An electron around a charged core in a spherical shell with a Robin wall: local-energy bounds

In effective atomic units, H = −½∇² − 2/r acts in the 3D continuum region 1 < r < 2, with ∂ψ/∂r = −½ψ at r = 1 and ψ = 0 at r = 2. Bound E, the lowest level with ℓ = 2, from both sides. Levels are counted within that sector.

Bounds, including intermediate ones, are rounded outwards (lower ones down, upper ones up). Gaps and shortfalls come from the printed numbers.

Since −2/r ≥ −2, and the lowest level without it is at least 3.512, E ≥ 1.512.

Put r = 1 + x and write the radial function as f(x)/r. On 0 < x < 1,
  Hf = [−(1 + 2x + x²)f″ + (2 − 4x)f]/(2 + 4x + 2x²).
The boundary conditions are f′(0) = ½f(0) and f(1) = 0. If f > 0 inside, E lies between the extremes of the local energy e = Hf/f (Barta). For e to stay finite, f needs f″(1) = 0.

For f = a₀ + a₁x + a₂x² + a₃x³ that means a₀ − 2a₁ = 0, a₀ + a₁ + a₂ + a₃ = 0 and a₂ + 3a₃ = 0, so f = 4 + 2x − 9x² + 3x³ = (1 − x)(4 + 6x − 3x²). Then e = (13 + 16x − 6x² + 6x³)/(4 + 14x + 13x² − 3x⁴), which is least at x = 1 and greatest at x = 0, so 29/28 ≤ E ≤ 3.25.

Degree 4 allows:
  f = (1 − x)(2 + 3x − x³) = 2 + x − 3x² − x³ + x⁴,
  f′ = 1 − 6x − 3x² + 4x³,
  f″ = −6 − 6x + 12x²,
  (2 + 4x + 2x²)·Hf = 10 + 12x − 4x² − 8x³ − 6x⁴ − 4x⁵,
  e = (5 + 11x + 9x² + 5x³ + 2x⁴)/(2 + 7x + 8x² + 2x³ − 2x⁴ − x⁵).
Expand both polynomials in x^j(1 − x)^(5 − j):
j | numerator | denominator | ratio
0 | 5 | 2 | 2.500
1 | 36 | 17 | 2.118
2 | 103 | 56 | 1.839
3 | 148 | 88 | 1.682
4 | 108 | 64 | 1.688
5 | 32 | 16 | 2.000
The denominators are positive, so f has no other zero and e is a weighted mean of the ratios. Rows 3 and 0, rounded outwards, prove 1.681 ≤ E ≤ 2.500.

Degree 6 does better:
  f = (1 − x)(42 + 63x + 22x² − 40x³ − 3x⁴ + 5x⁵) = 42 + 21x − 41x² − 62x³ + 37x⁴ + 8x⁵ − 5x⁶,
  f′ = 21 − 82x − 186x² + 148x³ + 40x⁴ − 30x⁵,
  f″ = −82 − 372x + 444x² + 160x³ − 150x⁴,
  (2 + 4x + 2x²)·Hf = 166 + 410x + 216x² − 636x³ − 292x⁴ + 8x⁵ + 108x⁶ + 20x⁷,
  e = (83 + 288x + 396x² + 78x³ − 68x⁴ − 64x⁵ − 10x⁶)/(42 + 147x + 190x² + 67x³ − 61x⁴ − 41x⁵ + 7x⁶ + 5x⁷).
Expand both polynomials in x^j(1 − x)^(7 − j):
j | numerator | denominator | ratio
0 | 83 | 42 | 1.9762
1 | 869 | 441 | 1.9705
2 | 3867 | 1954 | 1.9790
3 | 9283 | 4692 | 1.9785
4 | 12869 | 6517 | 1.9747
5 | 10223 | 5165 | 1.9793
6 | 4259 | 2136 | 1.9939
7 | 703 | 356 | 1.9747
Rows 1 and 6, rounded outwards, prove 1.9705 ≤ E ≤ 1.9940. Subdivision sharpens that to 1.9744 ≤ E ≤ 1.9836, with e least near x = 0.07.

The next level in the sector is Δ ≈ 9.79 higher. Polynomials fitted to flatten e about a numerical solution's energy, checked exactly, give:
degree | lower | upper | gap/Δ | seconds
5 | 1.942 | 2.008 | 0.0067 | 0.008
7 | 1.9764 | 1.9785 | 2.1e-4 | 0.01
9 | 1.977358 | 1.977427 | 7.0e-6 | 0.01
11 | 1.9773901 | 1.9773937 | 3.7e-7 | 0.02

At E ≈ 1.9774 the eigenfunction's series begins 1 + 0.5x − 0.977x² − 1.50x³ + 0.993x⁴ − 0.113x⁵, and f/42 begins 1 + 0.5x − 0.976x² − 1.48x³ + 0.881x⁴ + 0.190x⁵. The printed f of degree 6 has ⟨r⟩ ≈ 1.331, against 1.331 for the eigenfunction (both uncertified). Its bounds are 9.4e-4 Δ apart, while its mean energy is only 5.8e-8 Δ above E (from unrounded values). The comparison bound falls short of the best upper bound by 0.048 Δ (potential's minimum).

Local-energy bounds on the lowest level at four values of ℓ:
ℓ | lower | upper
0 | 0.1269 | 0.1270
1 | 0.7499 | 0.7500
2 | 1.9773 | 1.9774
3 | 3.7708 | 3.7709
So E lies above the lowest levels of ℓ = 0 and 1, and below every level of ℓ = 3.